Which solvable potential comes closest to the field of a Gaussian charge?

In the continuum in three dimensions, H = −½∇² + V(r) in atomic units, with V(r) = −erf(r)/r. With n radial nodes, bound the levels (n = 0, ℓ = 1), (n = 1, ℓ = 0), (n = 0, ℓ = 2) and (n = 1, ℓ = 1) by pointwise comparison with solvable potentials. Errors, in brackets, are relative to the binding energy.

Bounds are rounded outwards (lower ones down, upper ones up). Errors and the gap come from the printed numbers.

Let U be V plus the centrifugal term. If U − W ≥ c everywhere, min–max puts each level above c plus W's level, and U − W ≤ c puts it below. Each c is proved in interval arithmetic, for rounded parameters. Only some of the forms tried are listed. On each side the last is the best, leaving aside any that barely improves on a simpler one. Errors are measured from the middle of the node count's interval.

For n = 0, ℓ = 1, U = −erf(r)/r + 1/r², and a validated node count gives −0.12280 < E < −0.12279.
- The Coulomb form, W = ½[s(s − 1)/r² − b/r], has the level ½[−b²/(2n + 2s)²]. With s = 2 and b = 2: W = 1/r² − 1/r and U − W ≥ 0, tightest at r = ∞. Adding ½[−(2/4)²] ≈ −0.12500 gives E ≥ −0.1250 (1.8%).
- From below, the search found no gain from moving s away from 2 in the Coulomb form.
- The oscillator form, W = ½[s(s − 1)/r² + b²r²], has the level ½[b(4n + 2s + 1)]. With s = 2 and b = 0.0641: W = 1/r² + 0.002054405r² and U − W ≤ −0.2402, tightest at r ≈ 6.2. Adding ½[0.0641·5] ≈ 0.1603 gives E ≤ −0.079 (36%).
- Kratzer, with s = 2.2 and b = 2.29: W = 1.32/r² − 1.145/r and U − W ≤ 0.01643, tightest at r ≈ 0.65 and 4.4. Adding ½[−(2.29/4.4)²] ≈ −0.13544 gives E ≤ −0.1190 (3.1%).
- From above, the search found no gain from moving s away from 2 in the oscillator form.
The gap is 4.9%. This is how far the two best curves lie from U:
r | 1.6 | 2.9 | 4.8 | 7.4 | 11
probability inside r | 2% | 15% | 50% | 85% | 98%
Coulomb, below | 0.01478 | 0.00001 | 2×10⁻¹² | under 10⁻¹² | under 10⁻¹²
Kratzer, above | 0.03602 | 0.00447 | 0.00011 | 0.00268 | 0.00589

For n = 1, ℓ = 0, U = −erf(r)/r, and a validated node count gives −0.10145 < E < −0.10144.
- Coulomb, with s = 1 and b = 2: W = −1/r and U − W ≥ 0, tightest at r = ∞. Adding ½[−(2/4)²] ≈ −0.1250 gives E ≥ −0.125 (23%).
- The Pöschl–Teller form, W = ½[α²s(s − 1)/sinh²(αr) − α²b(b + 1) sech²(αr)], has the level ½[−α²(b − s − 2n)²] if b > s + 2n. With α = 0.34, s = 0.88 and b = 3.23: W = −0.00610368/sinh²(0.34r) − 0.78971562 sech²(0.34r) and U − W ≥ −0.1166, tightest at r ≈ 0.72 and 6.6. Adding ½[−(0.34·0.35)²] ≈ −0.0071 gives E ≥ −0.124 (22%).
- Oscillator, with s = 1 and b = 0.0234: W = 0.00027378r² and U − W ≤ −0.1227, tightest at r ≈ 12. Adding ½[0.0234·7] ≈ 0.0819 gives E ≤ −0.040 (61%).
- Pöschl–Teller, with α = 0.091, s = 1 and b = 6.53: W = −0.20359211145 sech²(0.091r) and U − W ≤ 0.0003, tightest at r ≈ 8.5 and ∞. Adding ½[−(0.091·3.53)²] ≈ −0.0516 gives E ≤ −0.051 (50%).
- Kratzer, with s = 1.41 and b = 2.17: W = 0.28905/r² − 1.085/r and U − W ≤ 0.00625, tightest at r ≈ 6.8. Adding ½[−(2.17/4.82)²] ≈ −0.10134 gives E ≤ −0.0950 (6.4%).

For n = 0, ℓ = 2, U = −erf(r)/r + 3/r², and a validated node count gives −0.05554633 < E < −0.05554632.
- Pöschl–Teller, with α = 0.11, s = 1.96 and b = 3.51: W = 0.01138368/sinh²(0.11r) − 0.095772105 sech²(0.11r) and U − W ≥ −0.04249, tightest at r ≈ 5.4 and 13. Adding ½[−(0.11·1.55)²] ≈ −0.01454 gives E ≥ −0.0571 (2.8%).
- Coulomb, with s = 3 and b = 2: W = 3/r² − 1/r and U − W ≥ 0, tightest at r = ∞. Adding ½[−(2/6)²] ≈ −0.05555556 gives E ≥ −0.0555556 (0.017%).
- Oscillator, with s = 3 and b = 0.0228: W = 3/r² + 0.00025992r² and U − W ≤ −0.1206, tightest at r ≈ 12. Adding ½[0.0228·7] ≈ 0.07980 gives E ≤ −0.0408 (27%).
- Pöschl–Teller, with α = 0.078, s = 3 and b = 6.88: W = 0.018252/sinh²(0.078r) − 0.1649202048 sech²(0.078r) and U − W ≤ 0.00009, tightest at r ≈ 10 and ∞. Adding ½[−(0.078·3.88)²] ≈ −0.04580 gives E ≤ −0.0457 (18%).
- Kratzer, with s = 3.11 and b = 2.12: W = 3.28105/r² − 1.06/r and U − W ≤ 0.003203, tightest at r ≈ 9.3. Adding ½[−(2.12/6.22)²] ≈ −0.058085 gives E ≤ −0.05488 (1.2%).

For n = 1, ℓ = 1, U = −erf(r)/r + 1/r², and a validated node count gives −0.054810 < E < −0.054809.
- Pöschl–Teller, with α = 0.16, s = 1.2 and b = 3.89: W = 0.003072/sinh²(0.16r) − 0.24348288 sech²(0.16r) and U − W ≥ −0.05665, tightest at r ≈ 2.0 and 12. Adding ½[−(0.16·0.69)²] ≈ −0.00609 gives E ≥ −0.0628 (15%).
- Coulomb, with s = 2 and b = 2: W = 1/r² − 1/r and U − W ≥ 0, tightest at r = ∞. Adding ½[−(2/6)²] ≈ −0.055556 gives E ≥ −0.05556 (1.4%).
- Oscillator, with s = 2 and b = 0.0108: W = 1/r² + 0.00005832r² and U − W ≤ −0.07328, tightest at r ≈ 21. Adding ½[0.0108·9] ≈ 0.04860 gives E ≤ −0.0246 (55%).
- Pöschl–Teller, with α = 0.053, s = 2 and b = 8.64: W = 0.002809/sinh²(0.053r) − 0.1169802432 sech²(0.053r) and U − W ≤ 0.00003, tightest at r ≈ 15 and ∞. Adding ½[−(0.053·4.64)²] ≈ −0.03024 gives E ≤ −0.0302 (45%).
- Kratzer, with s = 2.17 and b = 2.1: W = 1.26945/r² − 1.05/r and U − W ≤ 0.00232, tightest at r ≈ 11. Adding ½[−(2.1/6.34)²] ≈ −0.05486 gives E ≤ −0.0525 (4.2%).

By these comparisons, the step from (n = 0, ℓ = 1) up to (n = 1, ℓ = 0) is between −0.005 and 0.030, which leaves their order open.